The best shape of cluster for the Hubbard model on the edge-centred cubic lattice at n = 1

Spin-½ electrons move on an infinite three-dimensional lattice with sites A, B, C and D in each cell. Each cell's bonds, with the far end's cell offset in brackets, are A–B, A–C, A–D, B–A(1,0,0), C–A(0,1,0), D–A(0,0,1). Coordination numbers are 6 for A, and 2 for B, C and D.

  H = −Σ_bonds t T_ij + Σ_sites (U/2) q_i²,

with T_ij = Σ_σ (c†_iσ c_jσ + h.c.) and q_i = n_i − 1. Here t = 1 and U = 2. There is n = 1 electron per site, and e is the ground-state energy per site.

Which of these clusters of five sites gives the highest lower bound on e? Sites are named by position, so B100 is site B of cell (1,0,0).
  (a) A000 B000 C000 A010 A100
  (b) A000 B000 C000 A010 B010
  (c) A000 B000 C000 D000 A001
  (d) B010 C100 A110 B110 C110

Bounds are rounded outwards (lower ones down, upper ones up), and a tiny safety margin can shift even round values. Gaps come from the printed numbers.

Averaging a ground state over the lattice's symmetries keeps its energy and gives equivalent terms equal means. The equivalent sites are B ~ C ~ D. So if a cluster operator h has the same total coefficient, for each type of term, as one cell of H, then 4e = ⟨h⟩, which is at least the lowest level λ of h over all sectors of particle number and Sᶻ. Particle–hole symmetry makes a chemical potential unnecessary. A cluster's means refer to the lowest state of h, or to a mixture if there are several. A cell has six bonds, so with the sites numbered as listed, equal weights are:
cluster | bonds | shape | weight of a bond | of a site (A, B)
(a) | 12 13 25 34 | path | 3/2 | 1/3, 3/2
(b) | 12 13 34 45 | path | 3/2 | 1/2, 1
(c) | 12 13 14 45 | tree | 3/2 | 1/2, 1
(d) | 13 23 34 35 | star | 3/2 | 1, 3/4

Upper bounds come from trial states. Uncorrelated sites, filled at random so as to minimize just the on-site terms, have energy 0. A Hartree–Fock state (local spins up to 0.37, a net spin of 0.25 per site) gives e ≤ −0.8771. Separate rods holding 5/6 of the bonds, in matrix-product states of bond dimension 50, give e ≤ −0.7440. A gap is the distance from a lower bound to −0.8771, relative to the energy 0.8771 gained over the uncorrelated sites.

N lists the particle numbers in one optimal mixture, with uncertified probabilities.
cluster | equal weights | optimized weights | gap | N | seconds
(a) | −1.6105 | −1.5510 | 77% | 4 (0.115), 5 (0.770), 6 (0.115) | 0.1
(b) | −1.6390 | −1.5646 | 78% | 5 | <0.1
(c) | −1.5720 | −1.3751 | 57% | 4 (0.115), 5 (0.770), 6 (0.115) | <0.1
(d) | −1.2307 | −1.2307 | 40% | 5 | <0.1

Cluster (d) is best either way. Reweighting helps (c) most, by 0.1969.

The weights of (b) round to
  h = −1.75(T_12 + T_45)/2 − 4.25(T_13 + T_34)/2 + (q_1² + q_4²)/2 + 0.14(q_2² + q_5²)/2 + 2.86 q_3².
With 0, 1, 2, … electrons the lowest levels are about 4.00, −0.96, −4.27, −5.32, −6.210, −6.258, −6.210, −5.32, −4.27, −0.96, 4.00. The proved minimum gives e ≥ −6.2583/4 ≥ −1.5646.

The weights of (c) round to
  h = −3.43(T_12 + T_13)/2 − 2.19 T_14 − 0.38 T_45 + 1.25 q_1² − 0.25 q_5² + 0.82(q_2² + q_3²)/2 + 2.18 q_4².
The levels are about 4.00, −0.63, −4.38, −5.22, −5.502, −5.500, −5.502, −5.22, −4.38, −0.63, 4.00. The proved minimum gives e ≥ −5.5025/4 ≥ −1.3757. A separate certificate, not shown, has less rounded coefficients, and its own minimum over all particle numbers gives −1.3751.

For (d) the weights round to
  h = −6(T_13 + T_23 + T_34 + T_35)/4 + q_3² + 3(q_1² + q_2² + q_4² + q_5²)/4.
The levels are about 4.00, 0.12, −3.22, −3.82, −4.44, −4.923, −4.44, −3.82, −3.22, 0.12, 4.00. The proved minimum gives e ≥ −4.9227/4 ≥ −1.2307.

The gap 0.3536 of (d) splits among the terms of H by the difference of their uncertified means:
term | coefficient per site | mean in the bound | in the best trial state | part of the gap
T_ij | −1.5 | 0.9860 | 0.7793 | 0.310
q_i² on A | 0.25 | 0.4433 | 0.4787 | 0.009
q_i² on B, C and D | 0.75 | 0.1834 | 0.2295 | 0.035

Two shapes can share H, each adding its own λ. Pairing (d) with (a), (b) or (c) gains nothing at this precision.

Result: −1.2307 ≤ e ≤ −0.8771, a gap of 40%. The lower bound comes from cluster (d), as worked above.

With U set to zero, the optimized bounds become (a) −2.0001, (b) −2.0001, (c) −1.7321 and (d) −1.5001, so the lead is unchanged.